Cutting planes from counting electrons and coupling spins: two empty orbitals and four lone pairs of the cation O=[C+]S with its O–C bond stretched to 2.75 Å

The cation CHOS⁺ (SMILES O=[C+]S), with its O–C bond stretched from 1.13 to 2.75 Å. It lies in the xy plane. We keep 8 electrons in 8 localized RHF/cc-pVDZ orbitals, and freeze the other 22. Filled in the mean field: 1 = s(O), 2 = sp(C), 3 = p(O), 4 = pz(O). Empty: 5 = p(C), 6 = p′(O), 7 = outer pz(O), 8 = outer p(O). Outer orbitals lie beyond the valence shells.

H = Σ h_pq E_pq + ½ Σ (pq|rs)(E_pq E_rs − δ_qr E_ps), where E_pq = a_p†a_q + b_p†b_q, and a and b annihilate up and down electrons. Our bounds are for this finite model, defined by these rounded integrals, with h_pq = h_qp, (pq|rs) = (qp|rs) = (rs|pq) and all others zero. Repulsion integrals under 3 were replaced by their mean field. All energies are in millihartree.
h11 = −5394, h22 = −2867, h33 = −4721, h44 = −4722, h55 = −2345, h66 = −4750, h77 = −2966, h88 = −2967, h12 = −20, h16 = −65, h23 = 2, h26 = −130, h35 = 78, h38 = 961, h47 = 961, h56 = 2, h58 = −55
(11|11) = 801, (11|22) = 222, (11|33) = 772, (11|44) = 772, (11|55) = 186, (11|66) = 773, (11|77) = 629, (11|88) = 629, (22|22) = 661, (22|33) = 218, (22|44) = 218, (22|55) = 559, (22|66) = 233, (22|77) = 214, (22|88) = 214, (33|33) = 801, (33|44) = 721, (33|55) = 184, (33|66) = 723, (33|77) = 599, (33|88) = 653, (44|44) = 801, (44|55) = 183, (44|66) = 723, (44|77) = 653, (44|88) = 599, (55|55) = 589, (55|66) = 193, (55|77) = 181, (55|88) = 182, (66|66) = 805, (66|77) = 600, (66|88) = 600, (77|77) = 576, (77|88) = 523, (88|88) = 576
(13|13) = 157, (14|14) = 157, (16|16) = 157, (17|17) = 41, (18|18) = 41, (25|25) = 96, (26|26) = 6, (34|34) = 40, (36|36) = 40, (37|37) = 17, (38|38) = 155, (46|46) = 40, (47|47) = 156, (48|48) = 17, (67|67) = 17, (68|68) = 17, (78|78) = 26
(11|26) = 31, (11|35) = −20, (11|38) = −207, (11|47) = −208, (11|58) = 13, (22|12) = −4, (22|16) = 32, (22|26) = −36, (22|35) = 9, (22|38) = −4, (22|47) = −4, (22|58) = −9, (33|26) = 28, (33|35) = −21, (33|38) = −215, (33|47) = −191, (33|58) = 13, (44|26) = 28, (44|35) = −18, (44|38) = −191, (44|47) = −215, (44|58) = 12, (55|12) = −4, (55|16) = 23, (55|26) = −31, (55|35) = 9, (55|38) = −3, (55|47) = −3, (55|58) = −13, (66|26) = 32, (66|35) = −18, (66|38) = −193, (66|47) = −193, (66|58) = 12, (77|26) = 22, (77|35) = −14, (77|38) = −140, (77|47) = −150, (77|58) = 10, (88|26) = 22, (88|35) = −16, (88|38) = −150, (88|47) = −140, (88|58) = 11
(12|16) = 8, (13|15) = −6, (13|18) = −47, (13|25) = 5, (14|17) = −47, (23|25) = 3, (25|56) = −7, (26|38) = −8, (26|47) = −8, (34|37) = −12, (34|48) = −12, (34|78) = 27, (35|38) = 8, (35|47) = 7, (36|68) = −13, (37|48) = 17, (37|78) = −5, (38|47) = 122, (38|58) = −6, (46|67) = −13, (47|58) = −5, (48|78) = −5

How far can a lower bound on the energy E of the lowest singlet be raised by linear inequalities that can be derived by hand, with no new matrix conditions? The variational 2-RDM (two-electron reduced density matrix) lower bound, or bootstrap, is a semidefinite program. Its unknowns are the one- and two-body moments (expectation values), and it minimizes ⟨H⟩ under conditions that the true state meets. The moments that it finds, the minimizer, need not be those of any state. They can be taken real, and averaged over spin rotations and the changes of orbitals' signs that leave H unchanged. We start with the sum rules ⟨N⟩ = 8, ⟨E_pq N⟩ = 8⟨E_pq⟩ and ⟨S²⟩ = 0, and with ⟨O†O⟩ ≥ 0 for every O that removes two electrons (the P condition), adds two (Q) or moves one (G). At each step we try several further conditions, and keep the cheapest that gains at least two thirds as much as the best.

For orbital 1, say, α1 = a1†a1, β1 = b1†b1, α1′ = 1 − α1, n1 = E11, m1 = 2 − n1, S1 is its spin, and z1, s1 and d1 project on zero, single and double occupation. A configuration lists the number of electrons in each orbital. The upper bound comes from a truncated configuration-interaction (CI) trial state, here multireference CISD (up to two electrons moved from 22220000, 22020200 or 22200200), at −21442.567. Its main configurations, with their weights rounded down, are 22220000 77.8%, 22020200 10.2%, 22200200 8.1%, 20222000 1.9%, 22110011 0.42%, 20022200 0.31%. We build several such states with the help of full CI, which is affordable here, and pick one with a small error. Full CI also guides the search, by showing how much is left to gain. Numbers are computed in floating point unless they are called proved. Proved bounds are rounded outwards. Unproved energies and gains can be off by 1 in their last digit, as we round them so that they add up. Working uses the printed numbers, an expectation value given without working uses the unrounded moments, and a 0 may be a small number rounded.

Step 1. P, Q and G give −21452.378, which leaves a gap of 9.811. We show a few of the moments, rounded, in units of 10⁻⁴. We mostly pick ones that differ a lot from the trial state's, or that a test below depends on.
moment | meaning | trial state | minimizer
d5 | p(C) doubly occupied | 255 | 326
n5 | electrons in p(C) | 512 | 1744
z1 | s(O) empty | 12 | 33
m2n5 | holes in sp(C) times electrons in p(C) | 1017 | 2009
S1·S4 | spin correlation of s(O) and pz(O) | 0 | 13
S3·S5 | spin correlation of p(O) and p(C) | −1 | −610
E62 | an electron from sp(C) to p′(O) | 41 | 533
Against the trial state, the minimizer changes the terms of H that move no electrons by +8.21. Among the others, it saves most on moving an electron from sp(C) to p′(O) (−4.78), then two electrons from p(O) and pz(O) to outer pz(O) and outer p(O) (−3.30), then a pair from sp(C) to p(C) (−3.29).
With K = n5 + n6 + n7 + n8 electrons excited, ⟨K(K − 1)⟩/⟨K⟩ would be 1 for double excitations alone. It is 1.12 in the trial state and 1.47 in the minimizer, whose excitations come in larger bunches.

To find the numbered tests, we scan thousands of simple inequalities at the minimizer, and pick a few that it breaks, favouring short ones with a large estimated gain.

(1) X = n5 − m2, the electrons in sp(C) and p(C) less 2, takes integer values, so X² ≥ X.
⟨X⟩ = ⟨n5 − m2⟩ = 1744 − 1046 = 698
⟨X²⟩ = ⟨m2 + n5 + 2 z2 + 2 d5 − 2 m2n5⟩ = 1046 + 1744 + 2(364) + 2(326) − 2(2009) = 152
⟨½X(X − 1)⟩ = ½(152) − ½(698) = −273, which is impossible. The trial state gives 1.2.

(2) The spin of pz(O) can couple to s(O) only while that holds one electron, and S1·S4 is −¾ in a singlet and ¼ in a triplet. So S1·S4 ≤ ¼ s1.
⟨¼ s1 − S1·S4⟩ = ¼(3) − 13 = −12.25, which is impossible. The trial state gives 0.1.

(3) The spin of s(O) can't pair fully with sp(C) and p(C) at once. They have spin j ≤ 1, and its product with a spin ½ is at least −(j + 1)/2. So S1·(S2 + S5) ≥ −s1.
⟨s1 + S1·S2 + S1·S5⟩ = 3 + (−15) + (−19) = −31, which is impossible. The trial state gives 0.1.

A condition's cost is its number of Lagrange multipliers: one for an equation or inequality, and r(r + 1)/2 for each spin block with r rows, which makes 6304 for P, Q and G. Its gain is the rise in the bound when we add it and solve again.
condition | cost | gain
(1) alone | 1 | 1.818
(2) alone | 1 | 0.108
(3) alone | 1 | 0.288
(1) for every choice of orbitals | 28 | 1.818
(2) for every choice of orbitals | 56 | 0.420
(3) for every choice of orbitals | 168 | 0.515
We keep (1) alone, and the gap falls to 7.993.

Step 2.
moment | meaning | trial state | minimizer
d8 | outer p(O) doubly occupied | 26 | 43
m2n5 | holes in sp(C) times electrons in p(C) | 1017 | 1446
S1·S3 | spin correlation of s(O) and p(O) | 0 | 12
S3·S6 | spin correlation of p(O) and p′(O) | 0 | −412
E83E74 | electrons from p(O) to outer p(O) and from pz(O) to outer pz(O) | −1123 | −1275
⟨K(K − 1)⟩/⟨K⟩ is 1.38, against 1.12 in the trial state.

(4) X = α5 + β5 + α7 − α2′ − β2′ takes integer values, so X(X − 1) ≥ 0.
⟨½X(X − 1)⟩ = ⟨α2′ + β2′ + α2′β2′ − α2′α5 − β2′α5 − α2′β5 − β2′β5 − α2′α7 − β2′α7 + α5β5 + α5α7 + β5α7⟩ = 399 + 399 + 329 − 350 − 373 − 373 − 350 − 30 − 44 + 320 + 29 + 15 = −29, which is impossible. The trial state gives 1.1.

(5) W = 2 S3·S8 + S6·S8 vanishes unless outer p(O) has an unpaired electron. If only orbital 3 has one too, W ≥ −3/2, and if only 6 has, W ≥ −¾. If both have, W is ¾ in the quartet and −¾ ± ½√3 in the doublets. So, rounding down, W ≥ −(13/8) s8.
⟨(13/8) s8 + 2 S3·S8 + S6·S8⟩ = (13/8)(22) + 2(−33) + (−21) ≈ −51, which is impossible. The trial state gives 8.9. Mixing in 51/59.9 ≈ 85% of the trial state would repair it, so alone it can close at most that much of the gap.

(6) The spin of p(O) can couple to s(O) only while that holds one electron. So S1·S3 ≤ ¼ s1.
⟨¼ s1 − S1·S3⟩ = ¼(3) − 12 = −11.25, which is impossible. The trial state gives 0.1.

condition | cost | gain
(4) alone | 1 | 0.194
(5) alone | 1 | 0.150
(6) alone | 1 | 0.071
(6) for every choice of orbitals | 56 | 0.445
(2) for every choice of orbitals | 56 | 0.445
(4) for every choice of orbitals | 168 | 0.361
(3) for every choice of orbitals | 168 | 0.577
(5) for every choice of orbitals | 336 | 0.857
We keep (3) for every choice of orbitals, and the gap falls to 7.416.

Step 3. The unit is now 10⁻⁵.
moment | meaning | trial state | minimizer
d8 | outer p(O) doubly occupied | 263 | 376
n6 | electrons in p′(O) | 38480 | 48556
m2n5 | holes in sp(C) times electrons in p(C) | 10171 | 13814
S3·S6 | spin correlation of p(O) and p′(O) | 3 | −3499
E83E74 | electrons from p(O) to outer p(O) and from pz(O) to outer pz(O) | −11228 | −12767
⟨K(K − 1)⟩/⟨K⟩ is 1.39, against 1.12 in the trial state.

(7) X = n5 + n8 − m2, the electrons in sp(C), p(C) and outer p(O) less 2, takes integer values, so X² ≥ X.
⟨X⟩ = ⟨n5 + n8 − m2⟩ = 8007 + 1089 − 7348 = 1748
⟨X²⟩ = ⟨m2 + n5 + n8 + 2 z2 + 2 d5 + 2 d8 − 2 m2n5 − 2 m2n8 + 2 n5n8⟩ = 7348 + 8007 + 1089 + 2(3285) + 2(3180) + 2(376) − 2(13814) − 2(691) + 2(116) = 1348
⟨½X(X − 1)⟩ = ½(1348) − ½(1748) = −200, which is impossible. The trial state gives 273. So alone it can close at most 200/473 ≈ 42% of the gap.

(8) X = α3′ + β8 − α8 takes integer values, so X(X − 1) ≥ 0.
⟨½X(X − 1)⟩ = ⟨α8 − α3′α8 + α3′β8 − α8β8⟩ = 545 − 545 + 324 − 376 = −52, which is impossible. The trial state gives 11.6. So alone it can close at most 52/63.6 ≈ 82% of the gap.

(9) W = 5 S3·S8 − 3 S4·S8 vanishes unless outer p(O) has an unpaired electron. If only orbital 3 has one too, W ≥ −15/4, and if only 4 has, W ≥ −¾. If both have, W is ½ in the quartet and −4 or 3 in the doublets. So W ≥ −4 s8.
⟨4 s8 + 5 S3·S8 − 3 S4·S8⟩ = 4(337) + 5(−330) − 3(85) = −557, which is impossible. The trial state gives 13.5.

condition | cost | gain
(7) alone | 1 | 0.024
(8) alone | 1 | 0.146
(9) alone | 1 | 0.226
(7) for every choice of orbitals | 56 | 0.051
(8) for every choice of orbitals | 56 | 0.236
(6) for every choice of orbitals | 56 | 0.021
(9) for every choice of orbitals | 336 | 0.414
(5) for every choice of orbitals | 336 | 0.284
The last addition has cut the gain of (6) for every choice of orbitals from 0.445 to 0.021. We keep (9) for every choice of orbitals, and the gap falls to 7.002.

Step 4. The unit is now 10⁻⁴.
moment | meaning | trial state | minimizer
d5 | p(C) doubly occupied | 255 | 317
m2n5 | holes in sp(C) times electrons in p(C) | 1017 | 1393
m2n6 | holes in sp(C) times electrons in p′(O) | 228 | 1342
S3·S6 | spin correlation of p(O) and p′(O) | 0 | −259
E83E74 | electrons from p(O) to outer p(O) and from pz(O) to outer pz(O) | −1123 | −1268
Against the trial state, the minimizer changes the terms of H that move no electrons by +7.76. Among the others, it saves most on moving two electrons from p(O) and pz(O) to outer pz(O) and outer p(O) (−4.04), then a pair from sp(C) to p(C) (−3.28), then an electron from sp(C) to p′(O) (−2.45).
⟨K(K − 1)⟩/⟨K⟩ is 1.42, against 1.12 in the trial state.

(10) X = α5 + β5 − α2′ takes integer values, so X(X − 1) ≥ 0.
⟨½X(X − 1)⟩ = ⟨α2′ − α2′α5 − α2′β5 + α5β5⟩ = 374 − 340 − 356 + 317 = −5, which is impossible. The trial state gives 1.4. So alone it can close at most 5/6.4 ≈ 78% of the gap.

A triangle inequality says that the probabilities of an occupation pattern on three spin orbitals and of its opposite have a nonnegative sum.
condition | cost | gain
(10) alone | 1 | 0.043
(10) for every choice of orbitals | 56 | 0.043
(8) for every choice of orbitals | 56 | 0.000
(5) for every choice of orbitals | 336 | 0.031
all triangle inequalities | 1120 | 0.404
We keep all triangle inequalities, and the gap falls to 6.598.

In one more step we solve with 6 conditions, but the one that we would keep narrows the gap by under 1%. We stop without it.

Erdahl's T1 condition is ⟨O†O + OO†⟩ ≥ 0 for any sum O of products of three annihilators. The three-body terms cancel. T2 is like T1, but for products of a creator followed by two annihilators. T2′ extends T2 by letting each of its two squares add its own single annihilators, on any of the same orbitals, to O.
These four additions cost 1625, and close 33% of the gap. Leaving out each addition in turn would lose 0.059, 0.000, 0.140 and 0.404. So (3) for every choice of orbitals could now be dropped. For comparison, P, Q and G would leave 6.089 with all of T1 at a cost of 15792, or 1.742 with all of T2′ at a cost of 164856. On top of all of T2′, our inequalities would still gain 0.004, so it doesn't imply them all.

For the conditions that we kept, the Lagrange multipliers write H as a constant plus terms with nonnegative expectation values (a sum-of-squares certificate, too long to print). Rounding them and the trial state, checking in exact arithmetic and rounding the result outwards proves −21449.166 ≤ E ≤ −21442.567.
Evaluating the certificate in the trial state shows where the remaining gap is, rounded so as to add up: 0.833 in P, 1.382 in Q, 3.896 in G, 0.012 in (1), 0.008 in (3) for every choice of orbitals, 0.102 in (9) for every choice of orbitals and 0.365 in all triangle inequalities. Full CI gives −21443.943, so 1.376 of the gap is the trial state's own error.